The magnetization curve of the spin-½ Heisenberg tetramerized chain

Each cell n ∈ ℤ has spins aₙ, bₙ, cₙ and dₙ of length ½ (ħ = 1), and

H = H₀ − h Sᶻ_total, with H₀ = Σₙ [aₙ·bₙ + bₙ·cₙ + cₙ·dₙ + 0.75 dₙ·aₙ₊₁].

Bound M, the ground state's Sᶻ per cell, for h ≥ 0.

Bounds on energies, M and h are rounded outwards (lower ones down, upper ones up). Widths come from the printed bounds.

Let e(h) be the ground-state energy per cell. At h = 1.8, the translates of

K = a₂·b₂ + 0.5 b₁·c₁ + 0.5 b₂·c₂ + c₁·d₁ + 0.75 d₁·a₂ − 1.8 aᶻ₂ − 0.5 bᶻ₁ − 1.3 bᶻ₂ − 1.25 cᶻ₁ − 0.55 cᶻ₂ − 1.8 dᶻ₁

add up to H. The lowest sectors of K begin at −2.077 for total Sᶻ = 0 (20 states), −2.657 for 1 (15), −2.73103 for 2 (6) and −2.6625 for 3 (1). So e(1.8) ≥ −2.732.

Below, L ≤ e comes in the same way from clusters of up to eleven spins, with optimized weights. These are separate certificates, which are not printed, and L(1.8) = −2.7004 improves on the bound from K. A matrix-product state with ⟨H₀⟩ ≤ ε and magnetization m (both rounded safely) gives e ≤ U = ε − hm, rounded up. Reversing all spins shows that M ≥ 0 for h > 0. A ground state at h is a trial state at h′, so (h′ − h)M ≤ U(h) − L(h′), and the best h′ on each side gives the last column. A cluster certificate proves M = 2 for h > 1.891.

h | ε | m | U | L | proved M
0 | −1.695 | 0 | −1.695 | −1.704 | within ±0.080
0.2 | −1.695 | 0 | −1.695 | −1.711 | 0 to 0.21
0.4 | −1.6405 | 0.1799 | −1.7124 | −1.736 | 0.02 to 0.35
0.6 | −1.5764 | 0.3084 | −1.7614 | −1.782 | 0.12 to 0.48
0.8 | −1.4842 | 0.4398 | −1.836 | −1.856 | 0.27 to 0.61
1 | −1.3513 | 0.5871 | −1.9384 | −1.958 | 0.41 to 0.75
1.2 | −1.1423 | 0.776 | −2.0735 | −2.087 | 0.57 to 0.96
1.4 | −0.8597 | 1 | −2.2597 | −2.2637 | 0.86 to 1.02
1.6 | −0.8597 | 1 | −2.4597 | −2.4627 | 0.98 to 1.21
1.8 | −0.0784 | 1.454 | −2.6956 | −2.7004 | 1.16 to 1.84
2 | 0.9375 | 2 | −3.0625 | −3.0625 | 2

The trial states stay at m ≈ 0 from h = 0 to 0.2, but with U − L up to 0.016 there, M is held only loosely. The trial state at h = 0 has, averaged over n, ⟨aₙ·bₙ⟩ = −0.609, ⟨bₙ·cₙ⟩ = −0.297, ⟨cₙ·dₙ⟩ = −0.609 and ⟨dₙ·aₙ₊₁⟩ = −0.239.

The trial energy −0.8597 − h exceeds L(1.4) by at most 0.004 and L(1.6) by at most 0.003, so 1 − 0.004/(h − 1.4) ≤ M ≤ 1 + 0.003/(1.6 − h) in between. For 1.45 ≤ h ≤ 1.55, this keeps M within 0.92 to 1.06, where 1 is 1/2 of saturation. The trial state at h = 1.4 has, averaged over n, ⟨aᶻₙ⟩ = 0.362, ⟨bᶻₙ⟩ = 0.138, ⟨cᶻₙ⟩ = 0.138, ⟨dᶻₙ⟩ = 0.362, ⟨aₙ·bₙ⟩ = −0.210, ⟨bₙ·cₙ⟩ = −0.468, ⟨cₙ·dₙ⟩ = −0.210 and ⟨dₙ·aₙ₊₁⟩ = 0.039.

At h = 1.6, the rows 1.4 and 1.8 give (−2.2637 + 2.4597)/0.2 ≤ M ≤ (−2.4597 + 2.7004)/0.2. That interval depends on the cluster (a run of sites in the order a₁, b₁, c₁, d₁, a₂, …) as follows.

best of up to three clusters of each length, by the sum of both L | L(1.4) | L(1.8) | M(1.6) | width, as a part of saturation | time
a₁…a₂ | −2.295 | −2.74 | 0.82 to 1.41 | 30% | 0.03 s
a₁…b₂ | −2.287 | −2.724 | 0.86 to 1.33 | 24% | 0.06 s
c₁…a₃ | −2.276 | −2.717 | 0.91 to 1.29 | 19% | 0.1 s
a₁…d₂ | −2.273 | −2.708 | 0.93 to 1.25 | 16% | 0.2 s
a₁…a₃ | −2.2661 | −2.7041 | 0.96 to 1.23 | 14% | 0.4 s
a₁…b₃ | −2.2651 | −2.7015 | 0.97 to 1.21 | 12% | 0.6 s
first table (up to 11 spins) | −2.2637 | −2.7004 | 0.98 to 1.21 | 12% | 1 s

The rounded table can't prove an exactly flat plateau, but it limits how wide one can be. A state of magnetization M has ⟨H₀⟩ ≥ L + hM for every row of the first table. To be a ground state it must lie at or below every trial energy, which is possible only between the fields listed here for chosen values of M.

M | ⟨H₀⟩ ≥ | lowest h | highest h
0 | −1.704 | 0 | (−1.6405 + 1.704)/0.1799 ≤ 0.36
1 | −0.8627 | (−0.8627 + 1.1423)/(1 − 0.776) ≥ 1.24 | (−0.0784 + 0.8627)/(1.454 − 1) ≤ 1.73